Lower bounds from smaller clusters, for charges (−2, +3, −3, +2) of masses (10, 5, 1.5, 1) in a plane

Four point charges move in a continuous plane, with H = Σ pᵢ²/2mᵢ + Σᵢ<ⱼ qᵢqⱼ/rᵢⱼ and ħ = 1. Particles 1 to 4 have charges −2, +3, −3, +2 and masses 10, 5, 1.5, 1. E is the bottom of the spectrum, at zero total momentum. Labels such as 12 name groups of particles. Bound E by splitting H.

Bounds are rounded outwards (lower ones down, upper ones up). Gaps, and percentages of them, come from the printed numbers.

If H is split into pieces, E is at least the sum of their ground energies. An attraction −g/r with kinetic energy νk²/2, where the momentum k is conjugate to the separation, has the ground energy −2g²/ν. An isolated pair has ν = 1/mᵢ + 1/mⱼ:
attracting pairs | g | ν | energy alone
12 | 6 | 0.3 | −240
14 | 4 | 1.1 | −29.09
23 | 9 | 13/15 | −186.9
34 | 6 | 5/3 | −43.2

Drop the repulsions (13, 24) and divide each particle's kinetic energy equally among its attractions. Rounded down, the pairs get ν₁₂ = 0.15; ν₁₄ = 0.55; ν₂₃ = 13/30; ν₃₄ = 5/6, so E ≥ −2[36/0.15 + 16/0.55 + 81/(13/30) + 36/(5/6)] ≥ −998.5. Better, particle 1 gives all to 12; 2 gives all to 12; 3 gives all to 23; 4 gives 0.4 to 14 and 0.6 to 34. Then ν₁₂ = 0.3; ν₁₄ = 0.4; ν₂₃ = 2/3; ν₃₄ = 0.6, and E ≥ −2[36/0.3 + 16/0.4 + 81/(2/3) + 36/0.6] = −683.0.

At zero total momentum p₁ can be eliminated, and any combination Σcₙpₙ with cⱼ − cᵢ = 1 (and c₁ = 0) is conjugate to the separation of i and j. A semidefinite program picks
k₁₂ = p₂ + 0.607p₃ + 0.379p₄, ν₁₂ = 0.286
k₁₄ = 0.047p₂ + 0.126p₃ + p₄, ν₁₄ = 0.541
k₂₃ = −0.122p₂ + 0.878p₃ + 0.197p₄, ν₂₃ = 0.771
k₃₄ = −0.024p₂ − 0.256p₃ + 0.744p₄, ν₃₄ = 0.88
To three decimals, Σνk² is 0.299p₂² + 0.766p₃² + 1.099p₄² + 0.199p₂·p₃ + 0.199p₂·p₄ + 0.199p₃·p₄, and twice the kinetic energy is 0.3p₂² + 0.767p₃² + 1.1p₄² + 0.2p₂·p₃ + 0.2p₂·p₄ + 0.2p₃·p₄. Unrounded, the latter minus the former is positive semidefinite. So E ≥ −2[36/0.286 + 16/0.541 + 81/0.771 + 36/0.88] ≥ −602.9.

A triple can also keep part of a repulsion. Each takes a positive part of the kinetic form, which fixes its three ν (rounded here, with their shares of the isolated values; the rest of each is spent in triples that lack that pair). Its energy is at least inf (hφ)/φ for its Hamiltonian h and any φ > 0 (Barta). Here log φ is a polynomial of 255 terms in compactified distances, and Bernstein expansions verify the infimum. With optimized shares:
124: potential −1.62/r₁₂ − 4/r₁₄ + 3.42/r₂₄, with ν₁₂ = 0.08264 (28%), ν₁₄ = 0.47146 (43%), ν₂₄ = 0.31096 (26%). Its pair 14 alone would have −67.87, and the triple is above −69.03.
123: potential −4.38/r₁₂ − 7.29/r₂₃ + 6/r₁₃, with ν₁₂ = 0.2171 (72%), ν₂₃ = 0.6119 (71%), ν₁₃ = 0.4235 (55%). Its pair 12 alone would have −176.7, and the triple is above −199.22.
234: potential −1.71/r₂₃ − 6/r₃₄ + 2.58/r₂₄, with ν₂₃ = 0.2469 (28%), ν₃₄ = 1.3353 (80%), ν₂₄ = 0.5442 (45%). Its pair 34 alone would have −53.92, and the triple is above −54.79.
No attraction goes to 134. So E ≥ −69.03 − 199.22 − 54.79 ≥ −323.1.

From above, 200 correlated Gaussians give E ≤ −306.6, in ball arithmetic. Relative to that energy:
pieces | E ≥ | gap | seconds
pairs, equal shares | −998.5 | 226% | –
pairs, tuned shares | −683.0 | 123% | –
pairs, mixed momenta | −602.9 | 97% | 0.02
triples | −323.1 | 5.4% | 160
Thus −323.1 ≤ E ≤ −306.6, from the row for triples. Triples close 94% of the gap that pairs leave.

The rest is uncertified. The triples' own trial energies add up to −318.8, so up to about 26% of their gap comes from bounding them, and the rest from the splitting. With the repulsions dropped, the best triples would give about −587. In the Gaussian state the repulsion is 107 (13) and 58.6 (24), or 56% of the pairs' gap of 296.3. Each triple's mean in that state exceeds its bound. The last column is the loss, relative to |E|, of the best splitting without that triple and its copies.
triple | mean | excess, over all copies | loss without it
124 | −62.88 | 6.15 | 6.4%
123 | −194.12 | 5.10 | 44%
234 | −49.69 | 5.10 | 8.7%

The relaxations' optimal ⟨1/r⟩, beside the Gaussian state's:
pairs | coupling | pairs' optimum | triples' optimum | Gaussians
12 | −6 | 83.9 | 71 | 74.7
13 | +6 | dropped | 17 | 17.8
14 | −4 | 29.6 | 14 | 10.4
23 | −9 | 46.7 | 25 | 23.6
24 | +6 | dropped | 10 | 9.77
34 | −6 | 27.3 | 15 | 12.9